The first gap of the optical superlattice −cos 2x − cos 4x

An atom on the infinite line has H = −d²/dx² + V with V = −cos 2x − cos 4x, of period π, in recoil units. Bound the gap between bands 1 and 2.

Bounds are rounded outwards (lower ones down, upper ones up). Percentages, and bounds on the gap for this V, come from the printed numbers.

V is even, so by Floquet theory gap n lies between the levels aₙ and bₙ that grow out of cos nx and sin nx. Here they are a₁ and b₁, of antiperiod π. Adding the amplitudes gives V ≥ v = −2.

a₁ is the lowest level among cos x, cos 3x, cos 5x, …, where
V cos x = −0.5 cos x − cos 3x − 0.5 cos 5x
V cos 3x = −cos x − 0.5 cos 5x − 0.5 cos 7x
V cos 5x = −0.5 cos x − 0.5 cos 3x − 0.5 cos 7x − 0.5 cos 9x
Twice the mean of f(H − E)g, for f and g up to cos 5x, is the matrix

  [0.5 − E, −1, −0.5]
  [−1, 9 − E, −0.5]
  [−0.5, −0.5, 25 − E]

At E = 0.372 its pivots in Gaussian elimination (exact in sign) are 0.128, 0.816 and −1.13. As one is negative, min–max gives a₁ < 0.372. On the omitted waves H − E ≥ q² + v − E, where q ≥ 7 is the wave number. So the Schur complement is at least the matrix minus Σ uuᵀ/(q² + v − E), with u each wave's column of couplings. For the lower bound take E = 0.371:

omitted | u | denominator
cos 7x | (0, −0.5, −0.5) | 49 − 2 − 0.371 = 46.629
cos 9x | (0, 0, −0.5) | 81 − 2 − 0.371 = 78.629

The entries that change are
(2, 2): 8.629 − 0.25/46.629 ≈ 8.62364
(2, 3): −0.5 − 0.25/46.629 ≈ −0.50536
(3, 3): 24.629 − 0.25/46.629 − 0.25/78.629 ≈ 24.62046

The pivots become 0.129, 0.872 and 0.661. As none is negative, a₁ ≥ 0.371.

b₁ is the lowest level among sin x, sin 3x, sin 5x, …, where
V sin x = 0.5 sin x − 0.5 sin 5x
V sin 3x = −0.5 sin 5x − 0.5 sin 7x
V sin 5x = −0.5 sin x − 0.5 sin 3x − 0.5 sin 7x − 0.5 sin 9x
Up to sin 5x the matrix is

  [1.5 − E, 0, −0.5]
  [0, 9 − E, −0.5]
  [−0.5, −0.5, 25 − E]

At E = 1.49 its pivots are 0.0100, 7.51 and −1.52. As one is negative, b₁ < 1.49. For the lower bound take E = 1.489:

omitted | u | denominator
sin 7x | (0, −0.5, −0.5) | 49 − 2 − 1.489 = 45.511
sin 9x | (0, 0, −0.5) | 81 − 2 − 1.489 = 77.511

The entries that change are
(2, 2): 7.511 − 0.25/45.511 ≈ 7.5055
(2, 3): −0.5 − 0.25/45.511 ≈ −0.5055
(3, 3): 23.511 − 0.25/45.511 − 0.25/77.511 ≈ 23.5023

The pivots become 0.0110, 7.51 and 0.741. As none is negative, b₁ ≥ 1.489.

So 1.117 ≤ b₁ − a₁ ≤ 1.119. With other numbers of waves in each sector:

waves | a₁ | b₁ | uncertainty/gap | time
1 | [0.33, 0.51] | [1.488, 1.501] | 17% | 2 ms
2 | [0.370, 0.384] | [1.488, 1.501] | 2.4% | 2 ms
3 | [0.37134, 0.37146] | [1.4893471, 1.4893515] | 0.011% | 2 ms
4 | [0.3713496, 0.3713515] | [1.4893472, 1.4893488] | 0.00031% | 2 ms

The gap therefore lies in [1.1179957, 1.1179992].

A band's Wannier function is centred on x = 0 if its two edges have the same parity, and on π/2 otherwise (Kohn, Zak). Certified with up to 24 waves, and rounded outwards:

band | bottom | top | centre
1 | a₀ ≥ −0.18 | a₁ ≤ 0.38 | 0
2 | b₁ ≥ 1.48 | a₂ ≤ 3.62 | π/2
3 | b₂ ≥ 4.46 | b₃ ≤ 8.98 | 0

Changing one amplitude:

amplitude of cos 4x | a₁ − b₁
1 | [−0.872, −0.871]
0 | [−0.997, −0.996]
−0.5 | [−1.06, −1.05]
−1 | [−1.12, −1.11]
−2 | [−1.24, −1.23]
−3 | [−1.34, −1.33]